A Delsarte–Yudin test of the axes through a Reed–Solomon code of length 8 and dimension 2 over GF(7) as a ground state of exp(−r²) on ℝP⁴⁷

N = 49 undirected axes in ℝ⁴⁸ act as classical particles. Two at an angle θ have the distance r = sin θ. The energy E sums exp(−r²) over all 1176 pairs, and E₀ is its minimum. The candidate is the axes through the values of all polynomials of degree below 2 over GF(7) at 7 fixed points, followed by the coefficient of degree 1, with each symbol replaced by a vertex of a regular simplex in ℝ⁶ centred at 0 and the whole vector normalized.

Bounds are rounded outwards (lower ones down, upper ones up).

Words that differ in w places have the inner product 1 − (7/48)w. Any 2 symbols determine a word, so inclusion–exclusion counts its partners as 48 at w = 7. For axes these inner products are squared.

With t = cos²θ, a pair has f(t) = exp(t − 1). The zonal polynomials of ℝP⁴⁷ are P₁ = (48t − 1)/47, P₂ = (2600t² − 300t + 3)/2303, P₃ = (52416t³ − 14040t² + 780t − 5)/39151, … Decimals are calculated from unrounded values, and then rounded.
t | partners n | f | P₁ | P₂ | P₃
1/2304 | 48 | 0.36803915 | −1/48 | 827/663552 | −0.00011913
So E/N = ½ Σ n f = 8.83294. The candidate's structure factors S_k = 1 + Σ n P_k are S₁ = 0, S₂ = 14651/13824, S₃ = 0.99428, so it's a 1-design. Any configuration's S_k are sums of squares, and for h = Σ c_k P_k,
2E/N = 49c₀ − h(1) + Σ n (f − h) + Σ_(k≥1) c_k S_k.
A bound needs h ≤ f and c₁, c₂, … ≥ 0.

Equality needs h to touch f at the candidate's value of t, tangentially. That takes degree 1, which the design's strength covers. At t = 1/2304, f = 0.36803915 and f′ = 0.36803915, so the tangent is h = 0.37554689 + 0.36037166 P₁. The slack f − h = (t − 1/2304)² f⁽²⁾(ξ)/2 is nonnegative, like every derivative of f.

Hence E₀/N ≥ (49c₀ − h(1))/2 ≈ (49 × 0.37554689 − 0.73591855)/2. Both slack sums vanish exactly on the candidate, so it is a ground state, and 8.832939 ≤ E₀/N ≤ 8.832940. Newton's products have no negative coefficient on P₁, P₂, …, so the proof works for every f with nonnegative derivatives: the candidate is universally optimal in Cohn and Kumar's sense.